Eight strictly correlated dipoles in an exponential dot

In the continuous plane, eight dipoles have a density ρ ∝ exp(−2r). Pairs at distance d repel with w = 1/d³. V is the least mean repulsion of any plan, a joint distribution of the 8 positions with density ρ.

Bounds on V are rounded outwards (lower ones down, upper ones up), and percentages come from the printed numbers unless stated otherwise.

A first bound uses only ∫r²ρ = 8·1.5 = 12. As Σ_{i<j} d² = 8Σ|r_i|² − |Σr_i|², the mean d² of the 28 pairs is at most (2/7)·12 ≈ 3.43, and since w is falling and convex in d², V is at least 28 times w at that d²: V ≥ 4.4.

Upper bounds. The mean number N(r) within r is 1, 2, … at r = 0.305, 0.481, 0.653, 0.839, 1.06, 1.35, 1.80. Cut ρ into 1600 thin annuli of equal weight, deal them into 200 equally likely configurations, optimize each one's angles and rotate it at random. Placing dipoles at N(r) = t, 1 + t, 2 + t, … for 0 < t < 1 gives V ≤ 28.534, the zigzag t, 2 − t, 2 + t, 4 − t, 4 + t, … gives 26.265, and annealing the deal gives 25.838 (4 s).

Lower bounds. Suppose w ≥ g = u(r) + u(r′) + Σ_{l≤L} K_l(r, r′) cos lθ at all radii and mutual angles θ, where each kernel K_l is positive semidefinite. Summed over all pairs and self-pairs, its term is a sum of squared multipole moments, which average at least those of ρ (zero for l > 0). So V ≥ 7∫ρu + ½∬ρρK₀ − ½Σ∫ρK_l(r, r). A semidefinite program finds g in 18 radial splines, and interval arithmetic checks it everywhere, lowering it slightly where needed. Gaps to the best plan are relative to its repulsion:
L | unknowns | V ≥ | gap | time | g at r = r′ = 0.84
0 | 171 | 13.952 | 46% | 5 s | 0.211
1 | 342 | 22.663 | 12% | 9 s | 0.547 + 0.481 cos θ
2 | 513 | 25.082 | 2.9% | 10 s | 0.965 + 1.147 cos θ + 0.393 cos 2θ
3 | 684 | 25.639 | 0.77% | 13 s | 1.260 + 1.614 cos θ + 0.687 cos 2θ + 0.209 cos 3θ
4 | 855 | 25.641 | 0.76% | 14 s | 1.263 + 1.622 cos θ + 0.691 cos 2θ + 0.211 cos 3θ
Terms of g under 0.0005 in size are left out.

So 25.641 ≤ V ≤ 25.838. What follows is uncertified. In the best plan, multipole fluctuations account for 8% of the unrounded gap (l = 0), 17% (l = 1), 3% (l = 2) and 3% (l = 3). The rest is any other l, w − g on the plan's pairs, and discretization.

The bound's derivative approximates the Kantorovich potential v = δV/δρ; a trap −v would balance the repulsion. The last three columns are averages over the best plan, for a dipole at r and for the count within r:
r | N(r) | ρ | v − v(2.8) | outward force | distance to nearest neighbour | count's variance
0.12 | 0.20 | 4.0 | 27.3 | 21 | 0.61 | 0.16
0.22 | 0.58 | 3.3 | 24.6 | 32 | 0.58 | 0.24
0.37 | 1.36 | 2.4 | 19.4 | 36 | 0.58 | 0.23
0.5 | 2.11 | 1.9 | 14.9 | 32 | 0.62 | 0.45
0.63 | 2.87 | 1.4 | 11.2 | 25 | 0.66 | 0.11
0.77 | 3.64 | 1.1 | 8.16 | 19 | 0.73 | 0.44
0.92 | 4.39 | 0.81 | 5.83 | 13 | 0.80 | 0.32
1.1 | 5.16 | 0.56 | 3.92 | 8.8 | 0.92 | 0.26
1.3 | 5.86 | 0.38 | 2.55 | 5.5 | 1.0 | 0.44
1.6 | 6.63 | 0.21 | 1.36 | 2.9 | 1.3 | 0.41
2.1 | 7.38 | 0.076 | 0.453 | 1.1 | 1.7 | 0.23
2.8 | 7.80 | 0.019 | 0 | 0.36 | 2.2 | 0.16

How closely the rounded series for g follow w at r = r′ = 0.84 (rounded and not yet lowered, they can slightly exceed it):
θ | w | L = 1 | L = 2 | L = 4
15° | 94.837 | 1.012 | 2.413 | 3.577
30° | 12.164 | 0.964 | 2.155 | 3.013
45° | 3.763 | 0.887 | 1.776 | 2.261
60° | 1.687 | 0.788 | 1.342 | 1.518
75° | 0.935 | 0.671 | 0.922 | 0.935
90° | 0.597 | 0.547 | 0.572 | 0.572
105° | 0.422 | 0.423 | 0.328 | 0.394
120° | 0.325 | 0.307 | 0.195 | 0.318
150° | 0.234 | 0.130 | 0.168 | 0.204
180° | 0.211 | 0.066 | 0.211 | 0.121

Each program's dual is a relaxed pair distribution. In any plan 8 + 2⟨Σ_{i<j} cos lθ⟩ is a mean square, but these distributions need to keep it nonnegative only for l ≤ L:
l | L = 1 | L = 2 | L = 4 | plan
1 | 0.6 | 0.2 | 0.4 | 0.5
2 | −40 | 1.3 | 1.1 | 1.4
3 | 24 | −24 | 2.6 | 1.5
4 | 47 | 32 | 3 | 3
5 | −16 | 1.2 | 24 | 9
6 | −16 | 20 | 6 | 16

Some of the plan's configurations, as radii and angles from the outermost, with their repulsion before rounding:
1.9 at 0°, 1.7 at 169°, 1.6 at 87°, 0.77 at 308°, 0.72 at 221°, 0.58 at 37°, 0.53 at 131°, 0.085 at 280°: repulsion 24.5
2.1 at 0°, 1.6 at 157°, 1.4 at 83°, 0.88 at 303°, 0.74 at 214°, 0.56 at 29°, 0.44 at 125°, 0.15 at 281°: repulsion 25.1
3.5 at 0°, 1.4 at 73°, 1.1 at 254°, 0.90 at 189°, 0.86 at 319°, 0.47 at 122°, 0.44 at 27°, 0.20 at 251°: repulsion 26.3
2.5 at 0°, 1.2 at 66°, 1.2 at 258°, 1.1 at 192°, 0.76 at 321°, 0.54 at 130°, 0.34 at 35°, 0.25 at 238°: repulsion 26.2
2.0 at 0°, 1.4 at 115°, 1.1 at 297°, 1.1 at 180°, 0.83 at 53°, 0.46 at 239°, 0.33 at 344°, 0.29 at 126°: repulsion 26.5